A moment bootstrap for the t–J model on the kagome lattice at n = 4/9

Spin-½ electrons move on an infinite two-dimensional lattice with sites A, B and C in each cell, and the operators c are projected so that no site is doubly occupied. Each cell's bonds, with the far end's cell offset in brackets, are A–B, A–C, B–C, B–A(1,0), C–A(0,1), B–C(1,−1). Each site has four bonds.

  H = Σ_bonds [−t T_ij + J(S_i·S_j − (1/4) n_i n_j)],

with T_ij = Σ_σ (c†_iσ c_jσ + h.c.), n_i = n_i↑ + n_i↓ and S_i the spin at i. Here t = 1 and J = 1.5. There are n = 4/9 electrons per site, or 4/3 per cell, and e is the ground-state energy per site. Which families of operators raise the lower bound on e most?

Bounds on e are rounded outwards (lower ones down, upper ones up). Gaps and percentages come from the rounded bounds.

For any operators O_a, the matrix ⟨O_a† O_b⟩ is positive semidefinite. The expectation values (moments) of a ground state averaged over the symmetries of H obey this. So the least energy of all symmetric moments that do, and that have the given density, is a lower bound, which a sum of squares certifies. Sites are named by position, so B10 is site B of cell (1,0). The equation of motion
  [c↑(A11), H] = −[c↑(B01) + c↑(C10) + c↑(B11) + c↑(C11)] − 0.375 [n(B01) + n(C10) + n(B11) + n(C11)] c↑(A11) + 0.75([S(B01) + S(C10) + S(B11) + S(C11)]·σ c(A11))↑ + 0.5 n(A11) [c↑(B01) + c↑(C10) + c↑(B11) + c↑(C11)] − (S(A11)·σ [c(B01) + c(C10) + c(B11) + c(C11)])↑
suggests which O to try, with σ the Pauli matrices.

Positive density matrices on single bonds, kept throughout, give e ≥ −1.7778. At that optimum the amplitudes g = ⟨c†_i↑ c_j↑⟩ around a site have Σg² = 4 × 0.22222² ≈ 0.198, above Pauli's limit ⟨n↑⟩(1 − ⟨n↑⟩) = 0.222 × 0.778 ≈ 0.173. Operators are taken from windows: those of radius 0 to 5, counted in bonds, around the sites A00 B00 C00 hold 3, 9, 21, 36, 57 and 81 sites. Taking as O every c_i and c†_i in the largest window gives −1.6399. That optimum has Σg² = 4 × 0.153² ≈ 0.094. The site is empty, spin up or spin down with probabilities 0.556, 0.222 and 0.222, and Cauchy–Schwarz limits Σg² to 0.556 × 0.222 ≈ 0.123. With windows of radius 0, 1, 2, 3 and 5 this bound is −1.7778, −1.6578, −1.6475, −1.6425 and −1.6399.

Upper bounds come from trial states. Uncorrelated sites, filled at random, have energy −4/27. A Fermi sea with one fixed spin direction on each site (a net spin of 0.22 per site) gives e ≤ −0.8802. Separate strips holding 8/9 of the bonds, in matrix-product states of bond dimension 120, give e ≤ −1.1540. A gap is the distance from a lower bound to −1.1540, relative to the energy −4/27 + 1.1540 ≈ 1.0059 gained over the uncorrelated sites.

Each round now tries every remaining family and keeps the best. One-site operators fill the window of radius 2, and the others that of radius 1, which has 12 bonds. Here a pair i, j is a bond; a triple i, j, k is any three connected sites; l is two bonds from i; ñ_i = n_i − 2/3. Adjoints and all spin components are included. The 5-site ρ is the density matrix of the sites A01 B01 C01 C10 A11. A ground state also has ⟨[H, O]⟩ = 0, which is tried for number-conserving O of low degree whose equation needs no new moments. Each entry is the rise of the rounded lower bound, in percent of the distance 0.4859 from −1.6399 to the upper bound, and 0 stands for anything under 0.05.
family | new moments at first | round 1 | round 2 | round 3 | round 4 | round 5
{n_i, S_i, c†_i c_j} | 98 | 32.1 | 3.0 | 0 | 0 | 0
c_i c_j | 22 | 0 | 0 | 0 | 0 | 0
ñ_i c_j | 141 | 7.6 | 1.5 | 0.8 | 1.0 | kept
S_i c_j | 171 | 56.8 | 8.4 | kept | kept | kept
S_i S_j | 29 | 0 | 0 | 0 | 0 | 0
ñ_i ñ_j | 13 | 0 | 0 | 0 | 0 | 0
ñ_i ñ_j c_k | 467 | 0 | 1.8 | 0.5 | 0.3 | 0.3
S_i c_l | 255 | 0.1 | 4.9 | 1.7 | kept | kept
S_i S_l | 35 | 0 | 0 | 0 | 0 | 0
5-site ρ | 182 | 58.3 | kept | kept | kept | kept
⟨[H, O]⟩ = 0 | 0 | no equations | no equations | no equations | no equations | 0
Once 5-site ρ is in, the gain from S_i c_l grows from 0.1% to 4.9%. Once 5-site ρ is in, the gain from ñ_i ñ_j c_k grows from 0% to 1.8%. Most of what S_i c_j offered in round 1 is also supplied by 5-site ρ. Most of what {n_i, S_i, c†_i c_j} offered in round 1 is also supplied by 5-site ρ.

In the ladder each row adds to those above it. The last columns are some uncertified means at one optimum. Sums and limits use their unrounded values.
added | moments | largest matrix | seconds for this solve alone | lower bound | gap | T_ij | S_i·S_j | n_i n_j | Σg² | its Cauchy–Schwarz limit
bonds only | 4 | 2 | <0.1 | −1.7778 | 62% | 0.889 | 0.000 | 0.000 | 0.198 | 0.123
c_i | 59 | 81 | 0.1 | −1.6399 | 48% | 0.613 | −0.103 | 0.138 | 0.094 | 0.123
5-site ρ | 241 | 81 | 0.5 | −1.3568 | 20% | 0.499 | −0.085 | 0.140 | 0.062 | 0.123
S_i c_j | 385 | 105 | 0.8 | −1.3158 | 16% | 0.494 | −0.072 | 0.151 | 0.061 | 0.123
S_i c_l | 663 | 129 | 1 | −1.3077 | 15% | 0.494 | −0.068 | 0.154 | 0.061 | 0.123
ñ_i c_j | 854 | 153 | 3 | −1.3030 | 15% | 0.496 | −0.066 | 0.150 | 0.061 | 0.123
ñ_i ñ_j c_k | 1418 | 201 | 7 | −1.3013 | 15% | 0.493 | −0.068 | 0.151 | 0.061 | 0.123
all the others at once | 1606 | 201 | 7 | −1.3013 | 15% | 0.493 | −0.067 | 0.151 | 0.061 | 0.123

From the bound −1.3013 after round 5, leaving out c_i costs 0.0674; S_i c_j costs 0.0245; 5-site ρ costs 0.0124; S_i c_l costs 0.0074; ñ_i c_j costs 0.0047; ñ_i ñ_j c_k costs 0.0017.

The gap 0.1473 of the best bound splits among the terms of H by the difference of their uncertified means:
term | coefficient per site | mean in the bound | in the best trial state | part of the gap
T_ij | −2 | 0.4930 | 0.4284 | 0.129
S_i·S_j | 3 | −0.0673 | −0.0588 | 0.026
n_i n_j | −0.75 | 0.1511 | 0.1611 | −0.008

Result: −1.3013 ≤ e ≤ −1.1540, a gap of 15%. The best mean-field energy found, −0.8802, is too high by 0.2738 to 0.4211.